H in a tube of radius 10, m = 1: a lower bound from the local energy, built term by term

An electron moves at distance r from a charge 1 fixed at the origin, and at distance ρ from the z axis. A hard wall confines it to ρ ≤ 10. E is the lowest level with angular momentum 1 about the z axis. In atomic units
  H = −∇²/2 + V, with V = −1/r.
A large variational calculation gives E ≈ −0.121109 (computed). The task is to prove a lower bound without a basis set.

The configurations are 0 ≤ ρ ≤ r with ρ ≤ 10. The lowest state is unique and has no nodes beyond those that its symmetry forces, so it is χ times a function of r and ρ, where χ = x + iy. As ∇²χ = 0, ∇²(χf) = χΔf, where Δf = ∇²f + 2∇χ·∇f/χ. Then
  |∇r|² = 1, |∇ρ|² = 1, ∇r·∇ρ = ρ/r, Δr = 4/r, Δρ = 3/ρ.

The local energy of φ = χ exp(−S) is
  W = Hφ/φ = V + ΔS/2 − |∇S|²/2.
For any state ψ of this form, integration by parts gives ⟨ψ|H − W|ψ⟩ = ∫|∇ψ − ψ∇φ/φ|²/2 ≥ 0, so E ≥ inf W (Barta's inequality). Here S must be finite inside the region. It may have cusps, but no kink across a surface, which would add a delta function to W. W is concave in the coefficients of S, so optimizing them is a convex problem with one constraint for each configuration, and only a few constraints are active. Adding a multiple of f to S changes W at the rate Δf/2 − ∇S·∇f. It can raise the best bound by at most its coefficient times the sum of these rates, weighted by the active constraints' Lagrange multipliers. Limits are for ε → 0⁺. Where W diverges, the constraint is that its leading coefficient is not negative, and the rates are those of that coefficient. The rates use the printed coefficients. Multipliers and optimized values are only computed. The multipliers add up to 1, apart from those where W diverges, and negligible ones are left out. “Proved” means that W ≥ the bound, with its denominators cleared, was verified rigorously for all configurations by Bernstein subdivision. Proved bounds are rounded down, and the gaps and their percentages come from the bounds and E as printed.

Start with S = αr + β ln(100 − ρ²), for which
  W = (2α − 1)/r − α²/2 − 4β/(100 − ρ²) + 2αβρ²/(r(100 − ρ²)) − 2(β² + β)ρ²/(100 − ρ²)².
With β = 0 and α = 0.5, E ≥ −0.125 is proved, which leaves a gap of 0.0039 to the computed E.
W is then constant, so every configuration is active.

Each new term comes from a scan of simple ones, with constants sized from the variational wave function. Every candidate in turn is added, with all the coefficients roughly optimized, and one is picked by how much of the gap it closes, with a penalty for a long Δf. The other candidates shown are sampled afterwards, favouring those that gain, but leaving out any that beat it or nearly tie. Pairs of the candidates shown are tried too, though some may be skipped. A pair is kept only if it looks clearly better than those tried that include the term picked and have no tiny coefficient. The search also tries dropping a term that it added earlier, or changing any constant in it. These tries are reported only when they are adopted.

Round 1. About 60 candidates are tried for a term γf, including these:
  f = rρ², Δf = 8r + 8ρ²/r. It makes ε²W → −2γ² at r = 1/ε + 1, ρ = 1, so γ = 0.
  f = ρ³/(10 + r)², Δf = 15ρ/(10 + r)² − 20ρ³/(r(10 + r)³) + 6ρ³/(10 + r)⁴.
  f = ρ³/r, Δf = 15ρ/r − 8ρ³/r³.
  f = ρ⁴/r², Δf = 24ρ²/r² − 18ρ⁴/r⁴.
  f = ρ³/(2 + r)², Δf = 15ρ/(2 + r)² − 20ρ³/(r(2 + r)³) + 6ρ³/(2 + r)⁴.
  f = ρ²/r, Δf = 8/r − 6ρ²/r³.
With all the coefficients optimized again:
  f | best γ | bound
  ρ³/(10 + r)² | −0.20 | −0.1237
  ρ³/r | −0.0037 | −0.1242
  ρ⁴/r² | no gain (meaning under about 1% of what is left to gain)
  ρ³/(2 + r)² | −0.0058 | −0.1249
  ρ²/r | no gain
Keep ρ³/(10 + r)², so that S = αr + β ln(100 − ρ²) + γρ³/(10 + r)².
With γ = −0.2, β = −0.578 and α = 0.5, E ≥ −0.1237 is proved, which leaves a gap of 0.0026.
At the optimum, the active constraints are:
  (1) r = 5.5, ρ = 4.4 (at 53° to the axis): multiplier 0.88
  (2) r = 7.7, ρ = 7.7 (perpendicular to the axis): multiplier 0.12
  (3) r = ε, ρ = 0 (at the origin, along the axis): εW → 2α − 1, multiplier 0.089
Constraint (2) lies on r = ρ, where
  W = (2α − 1)/ρ + 15γρ/(2(10 + ρ)²) − 10γρ²/(10 + ρ)³ + 3γρ³/(10 + ρ)⁴ − 4β/(100 − ρ²) − 2βρ²/(100 − ρ²)² − (α + 3γρ²/(10 + ρ)² − 2γρ³/(10 + ρ)³ − 2βρ/(100 − ρ²))²/2.

Round 2. About 55 candidates are tried for a term δf, including these:
  f = ρ⁴, Δf = 24ρ².
  f = ρ⁴/(2 + r), Δf = 24ρ²/(2 + r) − 12ρ⁴/(r(2 + r)²) + 2ρ⁴/(2 + r)³.
  f = ρ²/(1 + ρ), Δf = 8/(1 + ρ) − 7ρ/(1 + ρ)² + 2ρ²/(1 + ρ)³.
  f = ρ², Δf = 8.
  f = ρ⁴/(10 + r²), Δf = 24ρ²/(10 + r²) − 26ρ⁴/(10 + r²)² + 8r²ρ⁴/(10 + r²)³.
  f = ln(5 + ρ²), Δf = 8/(5 + ρ²) − 4ρ²/(5 + ρ²)².
  f = ρ⁴/(2 + r)², Δf = 24ρ²/(2 + r)² − 24ρ⁴/(r(2 + r)³) + 6ρ⁴/(2 + r)⁴.
With all the coefficients optimized again:
  f | rates at (1), (2), (3) | weighted sum | best δ | bound
  ρ⁴ | 89, −450, 0 | 24 | 0.0000040 | −0.12360
  ρ⁴/(2 + r) | 8.9, −48, 0 | 2.1 | 0.000066 | −0.12358
  ρ²/(1 + ρ) | −0.072, −0.44, 0 | −0.12 | −0.0052 | −0.12317
  ρ² | 0.29, −5.8, 0 | −0.44 | −0.0036 | −0.12312
  ρ⁴/(10 + r²) | 1.2, −6.4, 0 | 0.29 | 0.0028 | −0.12331
  ln(5 + ρ²) | −0.054, −0.12, 0 | −0.062 | −0.013 | −0.12303
  ρ⁴/(2 + r)² | 0.92, −4.7, 0 | 0.25 | 0.0020 | −0.12340
Some of their pairs, including the one that looked best, as δf + ηg:
  f | g | best δ, η | bound
  ρ⁴/(2 + r) | ρ⁴/(2 + r)² | −0.00013, 0.0029 | −0.12330
  ρ⁴/(2 + r) | ln(5 + ρ²) | −0.00015, −0.022 | −0.12270
  ρ⁴ | ln(5 + ρ²) | −0.000013, −0.023 | −0.12266
  ρ⁴ | ρ² | −0.000023, −0.0083 | −0.12237
Keep ρ⁴ and ρ², so that S = αr + β ln(100 − ρ²) + γρ³/(10 + r)² + δρ⁴ + ηρ².
With η = −0.008, δ = −0.000021, γ = −0.03, β = −0.92 and α = 0.503, E ≥ −0.12243 is proved, which leaves a gap of 0.0013.
At the optimum, the active constraints are:
  (1) r = 3.6, ρ = 3.6 (perpendicular to the axis): multiplier 0.74
  (2) r = 3.7, ρ = 3.2 (at 60° to the axis): multiplier 0.18
  (3) r = 8.3, ρ = 8.3 (perpendicular to the axis): multiplier 0.06
  (4) r = 1/ε, ρ = 0 (far away, along the axis): W → −α²/2 − β/25 + 4η, multiplier 0.02

Round 3. Try other constants in the term ρ³/(10 + r)², written as ρ³/(k + r)²:
  k = 2: −0.12199
  k = 5: −0.12212
  k = 30: −0.12241
  k = 50: −0.12239
Keep k = 2, so that S = αr + β ln(100 − ρ²) + γρ³/(2 + r)² + δρ⁴ + ηρ².
With η = −0.0082, δ = −0.000034, γ = −0.007, β = −1 and α = 0.5005, E ≥ −0.12201 is proved, which leaves a gap of 0.00090.
At the optimum, the active constraints are:
  (1) r = 3.09, ρ = 2.61 (at 58° to the axis): multiplier 0.62
  (2) r = 5.8, ρ = 5.8 (perpendicular to the axis): multiplier 0.34
  (3) r = 7.7, ρ = 7.7 (perpendicular to the axis): multiplier 0.04
  (4) r = 10, ρ = 10 − ε (at the wall, perpendicular to the axis): ε²W → −β²/2 − β/2, multiplier 0.0037

Round 4. About 50 candidates are tried for a term ζf, including these:
  f = ρ²/r.
  f = ρ²/(100 + r²), Δf = 8/(100 + r²) − 18ρ²/(100 + r²)² + 8r²ρ²/(100 + r²)³.
  f = ln(100 + r²), Δf = 10/(100 + r²) − 4r²/(100 + r²)².
  f = ρ⁴/(10 + r), Δf = 24ρ²/(10 + r) − 12ρ⁴/(r(10 + r)²) + 2ρ⁴/(10 + r)³.
  f = ρ⁴/(2 + r)⁴, Δf = 24ρ²/(2 + r)⁴ − 48ρ⁴/(r(2 + r)⁵) + 20ρ⁴/(2 + r)⁶.
  f = ρ²/(20 + r²), Δf = 8/(20 + r²) − 18ρ²/(20 + r²)² + 8r²ρ²/(20 + r²)³.
The rates are left out, because not all their weighted sums are reliable.
With all the coefficients optimized again:
  f | best ζ | bound
  ρ²/r | no gain
  ρ²/(100 + r²) | −0.51 | −0.12185
  ln(100 + r²) | 0.044 | −0.12190
  ρ⁴/(10 + r) | −0.00012 | −0.12196
  ρ⁴/(2 + r)⁴ | 0.11 | −0.12178
  ρ²/(20 + r²) | no gain
Some of their pairs, including the one that looked best, as ζf + κg:
  f | g | best ζ, κ | bound
  ρ²/r | ρ²/(20 + r²) | 0.0018, −0.022 | −0.12195
  ρ²/(100 + r²) | ρ⁴/(10 + r) | −0.57, −0.00049 | −0.12162
  ρ⁴/(10 + r) | ρ²/(20 + r²) | −0.00066, −0.035 | −0.12183
  ρ⁴/(10 + r) | ρ⁴/(2 + r)⁴ | −0.000070, 0.098 | −0.12177
Keep ρ²/(100 + r²) and ρ⁴/(10 + r), so that S = αr + β ln(100 − ρ²) + γρ³/(2 + r)² + δρ⁴ + ηρ² + ζρ²/(100 + r²) + κρ⁴/(10 + r).
With κ = −0.0005, ζ = −0.57, η = −0.004, δ = −0.0000304, γ = 0.0013, β = −1 and α = 0.5028, E ≥ −0.12164 is proved, which leaves a gap of 0.00053.
At the optimum, the active constraints are:
  (1) r = 2.84, ρ = 2.7 (at 72° to the axis): multiplier 0.536
  (2) r = 5.65, ρ = 4.55 (at 54° to the axis): multiplier 0.31
  (3) r = 7.3, ρ = 7.3 (perpendicular to the axis): multiplier 0.15
  (4) r = 2.4, ρ = 0 (along the axis): W = −α²/2 + 5α/6 − β/25 + 25ζ/661 + 4η − 5/12, multiplier 0.004
  (5) r = 10, ρ = 10 − ε (at the wall, perpendicular to the axis): ε²W → −β²/2 − β/2, multiplier 0.0037
Constraint (4) lies on ρ = 0, where
  W = (2α − 1)/r − α²/2 − β/25 + 4η + 4ζ/(100 + r²).

Round 5. The term ρ³/(2 + r)² now adds little, as the others alone can reach −0.12163.
Drop it, so that S = αr + β ln(100 − ρ²) + δρ⁴ + ηρ² + ζρ²/(100 + r²) + κρ⁴/(10 + r).
With κ = −0.0005, ζ = −0.53, η = −0.0041, δ = −0.00003, β = −1 and α = 0.502, E ≥ −0.12165 is proved, which leaves a gap of 0.00054.
At the optimum, the active constraints are:
  (1) r = 2.83, ρ = 2.64 (at 69° to the axis): multiplier 0.52
  (2) r = 5.53, ρ = 4.59 (at 56° to the axis): multiplier 0.33
  (3) r = 7.3, ρ = 7.3 (perpendicular to the axis): multiplier 0.15
  (4) r = 10, ρ = 10 − ε (at the wall, perpendicular to the axis): ε²W → −β²/2 − β/2, multiplier 0.0037

Round 6. About 40 candidates are tried for a term γf, including these:
  f = ρ⁴/(10 + r²).
  f = ρ²/(5 + ρ), Δf = 8/(5 + ρ) − 7ρ/(5 + ρ)² + 2ρ²/(5 + ρ)³.
  f = ρ⁴/(2 + r)².
Two more from the sample are left out, because their weighted sums of rates are unreliable.
With all the coefficients optimized again:
  f | rates at (1), (2), (3), (4) | weighted sum | best γ | bound
  ρ⁴/(10 + r²) | 1.5, 0.90, −5.8, 0 | 0.21 | 0.00065 | −0.12151
  ρ²/(5 + ρ) | 0.11, −0.055, −0.34, 0 | −0.012 | −0.0031 | −0.12160
  ρ⁴/(2 + r)² | 0.97, 0.70, −4.2, 0 | 0.11 | 0.00072 | −0.12156
Keep ρ⁴/(10 + r²), so that S = αr + β ln(100 − ρ²) + δρ⁴ + ηρ² + ζρ²/(100 + r²) + κρ⁴/(10 + r) + γρ⁴/(10 + r²).
With γ = 0.0006, κ = −0.001, ζ = −0.6, η = −0.00363, δ = −0.0000107, β = −0.9996 and α = 0.50223, E ≥ −0.12152 is proved, which leaves a gap of 0.00041.

So far, S = 0.50223r − 0.9996 ln(100 − ρ²) − 0.0000107ρ⁴ − 0.00363ρ² − 0.6ρ²/(100 + r²) − 0.001ρ⁴/(10 + r) + 0.0006ρ⁴/(10 + r²)
gives E ≥ −0.12152. The gap is 11% of the first one. Optimized, all the terms give −0.12151, and leaving out one that was added earlier would give:
  without ρ⁴: −0.12152
  without ρ²: −0.12198
  without ρ²/(100 + r²): −0.12219
  without ρ⁴/(10 + r): −0.12175

The search went further. Those steps are left out, as each gained little or was not proved, but they did lead to a better bound. The best one proved is E ≥ −0.1215, which leaves a gap of 0.00039, and comes from
  S = 0.502r − 0.999 ln(100 − ρ²) − 0.00266ρ² − 0.754ρ²/(100 + r²) − 0.00137ρ⁴/(10 + r) + 0.0012ρ⁴/(10 + r²) + 0.003 ln(5 + ρ²).